Weighted clusters for the spin-1 Heisenberg model on a bond-depleted simple cubic lattice, J = (1, 1)

Spins 1 sit on an infinite simple cubic lattice with 1/4 of its bonds removed. Its 3D cell has eight sites (A1, A2, B1 to B6), and B1(−1,0,0) is B1 shifted by (−1,0,0) cells. Each cell's 18 bonds form two symmetry classes:
class 1, J₁ = 1: A1–B1, A1–B1(−1,0,0), A1–B3, A1–B3(0,−1,0), A1–B4, A1–B4(0,0,1), A2–B2, A2–B2(0,1,0), A2–B5, A2–B5(0,0,−1), A2–B6, A2–B6(1,0,0) (making separate nets)
class 2, J₂ = 1: B1–B2, B1–B2(0,0,1), B3–B5, B3–B5(−1,0,0), B4–B6, B4–B6(0,−1,0) (making chains)
H = Σ J Sᵢ·Sⱼ counts each bond once, with ħ = 1. Bound the ground-state energy per site, e.

Bounds are rounded outwards (lower ones down, upper ones up), and a tiny safety margin can shift even round values. Unless stated otherwise, gaps and percentages come from the printed numbers.

Let c₁, c₂ be the means of ⟨S·S⟩ over each class. Then e = 1.5 c₁ + 0.75 c₂. Adding angular momenta shows 2c₁ + 2c₂ ≥ −5 on a four-arm star (B1, A1, B2, A1(1,0,0), B2(0,0,1)) and 6c₁ ≥ −7 on a six-arm star (A1, B1, B3, B4, B1(−1,0,0), B3(0,−1,0), B4(0,0,1)). Multiplying by 0.375 and 0.125 and summing gives e ≥ −2.7500.

Any state bounds e from above. These repeat a unit along the given cell vectors, perhaps with commuting or disjoint gates on top, so that interval arithmetic can evaluate them on the infinite lattice.
optimized unit | repeated by | e ≤
eight unentangled spins | (1,0,0) (0,1,0) (0,0,1) | −2.25 + 10⁻⁶
eight spins with 18 commuting gates exp(−iθSᶻSᶻ), one a bond, in local axes | (1,0,0) (0,1,0) (0,0,1) | −2.5070
one 8-site cluster | (1,0,0) (0,1,0) (0,0,1) | −2.3886
one 8-site cluster joined by two 3-site and one 2-site gate | (1,0,0) (0,1,0) (0,0,1) | −2.4648

For Anderson's cluster bound, spread one cell's total couplings, 12 for c₁ and 6 for c₂, over the matching terms in a cluster, to make an operator W. Averaged over its symmetry copies, ⟨W⟩ = 8e in the ground state, so e ≥ λ/8 for its lowest eigenvalue λ. The weights can be tuned, and other terms added with weights that cancel over equivalent places, since neither changes that average. These are six of 32 clusters tried with tuned weights, each the best trade-off of bound and simplicity in its size range, except V, picked as a weaker contrast:
I, a class-2 bond with two of its six neighbours: B1, B2, A2, A2(0,−1,0)
II, B1 with its four neighbours: B1, A1, A1(1,0,0), B2, B2(0,0,1)
III, B1 with its four neighbours and two further sites: B1, A1, A1(1,0,0), B2, B2(0,0,1), B3, B3(0,−1,0)
IV, a class-1 bond with six of its eight neighbours: A1, B1, B2, B2(0,0,1), B3, B3(0,−1,0), B4, B4(0,0,1)
V, a class-2 bond with two of its six neighbours and four further sites: B1, B2, B1(0,0,−1), B2(0,0,1), A1(0,0,−1), A2(0,0,1), A1(1,0,−1), A2(0,−1,1)
VI, a class-1 bond with six of its eight neighbours and two further sites: A1, B1, A1(1,0,0), B1(−1,0,0), B2, B2(0,0,1), B3, B3(0,−1,0), B5, B5(0,−1,0)

The table has certified lower bounds on e, with the number of free weights in brackets. The gap is from a row's best bound to the best trial state's energy, relative to that energy's magnitude, 2.5070.
cluster | sites | bonds by class | equal weights | tuned weights | added pair terms | added four-site terms | gap | seconds
I | 4 | 2+1 | −3.0001 | none free | none free | none free | 20% | <0.1
II | 5 | 2+2 | −2.8733 | none free | none free | none free | 15% | <0.1
III | 7 | 4+2 | −2.9149 | −2.8426 (2) | −2.8372 (6) | −2.8372 (9) | 13% | 0.5
IV | 8 | 5+2 | −2.8448 | −2.8127 (2) | −2.7861 (10) | −2.7860 (18) | 11% | 0.9
V | 8 | 4+3 | −3.0612 | −2.9968 (1) | −2.9968 (2) | none free | 20% | 0.6
VI | 10 | 5+4 | −2.8872 | −2.7855 (4) | −2.7403 (22) | not run | 9.3% | 15
On VI, tuned weights close 27% of the gap from −2.8872 and added pair terms 12%. The 7 sites of III beat the 8 of V by 0.1596.

Number the sites of VI from 1 to 10. Each row's terms share its weight evenly.
for | terms | equal weight | mean in a ground state of that W | tuned weight
c₁ | 1–2 | 2.4 | −0.993 | 4.2
c₁ | 1–4 | 2.4 | −1.386 | 1.6
c₁ | 1–7, 1–8 | 4.8 | −1.144 | 3.7
c₁ | 2–3 | 2.4 | −1.430 | 2.5
c₂ | 2–5, 2–6 | 3 | −1.188 | 5.3
c₂ | 7–9, 8–10 | 3 | −1.632 | 0.7
Equal weights let c₁ be −1.430 on 2–3 but −0.993 on the equivalent 1–2. Tuning gives these two terms the weights 2.5 and 4.2, and both means become −1.229 in a mixture of the tuned W's lowest states. For total Sᶻ = 0, 1, 2, 3, 4, W's lowest levels are −22.2838, −22.2838, −22.2838, −21.7635, −21.0187, and no other sector goes below the least of them. With these rounded weights, interval Cholesky factorization proves W ≥ −22.2839, so e ≥ −2.7855.

That optimum still tells apart operators that the lattice makes equivalent. Added terms equalize the sets (a), (b) and (c) in turn, each the best of up to four tried, using six of the 18 further free weights.
set | added terms | mean just before its turn | weight
(a) | S·S on 1–5, 1–6 | 0.966 | 1.57
(a) | S·S on 1–9, 1–10 | 0.841 | −3.44
(a) | S·S on 3–5, 3–6 | 1.000 | 1.28
(a) | S·S on 3–9, 3–10 | 0.922 | 0.59
(b) | S·S on 2–7, 2–8 | 0.926 | −2.47
(b) | S·S on 4–7, 4–8 | 0.999 | 1.94
(b) | S·S on 5–9, 5–10, 6–9, 6–10 | 0.944 | 0.53
(c) | S·S on 2–4 | 0.897 | −1.06
(c) | S·S on 7–8 | 0.991 | 1.06
The six earlier weights are now 4.45, 1.62, 3.31, 2.62, 5.88, 0.12. With this rounding, W ≥ −21.9310, so e ≥ −2.7414, a gain of 0.0441. With unrounded weights, the three steps bring 57%, 21% and 22% of the gain. The table's −2.7403 comes from a separate certificate, with all 22 free weights tuned to seven decimals.

The best lower bound is the table's entry for VI with added pair terms, whose certificate isn't printed. So −2.7403 ≤ e ≤ −2.5070, which is 0.2570 to 0.4903 below the unentangled state's −2.25. Quantum Monte Carlo on 1728 sites at temperature 1/20 gives an uncertified −2.5385 ± 0.0005, 86% of the way from the lower bound to the upper.
uncertified mean | optimum of cluster VI | best trial state | difference × coefficient in e
c₁ | −1.2124 | −1.0912 | 0.1818
c₂ | −1.2288 | −1.1604 | 0.0513
The last column adds up to 0.2331, which differs from cluster VI's gap of 0.2333 owing to rounding.

Retuning cluster IV, without added terms, at other values of J₂ gives these bounds, beside its uncertified means:
J₂ | e ≥ | c₁ | c₂
0.25 | −2.0412 | −1.19 | −1.33
0.5 | −2.2951 | −1.19 | −1.37
0.75 | −2.5530 | −1.18 | −1.38
1.25 | −3.0733 | −1.18 | −1.39
1.5 | −3.3346 | −1.18 | −1.39
2 | −3.8581 | −1.17 | −1.40
Used as a trial state at another J₂, the original ground state has energy e + (0.75 c₂)(J₂ − 1), which can't be below that row's bound. Since e ≤ −2.5070, J₂ = 2 gives c₂ ≥ (−3.8581 + 2.5070)/0.75 ≥ −1.802 and J₂ = 0.25 gives c₂ ≤ (−2.0412 + 2.5070)/(−0.5625) ≤ −0.828.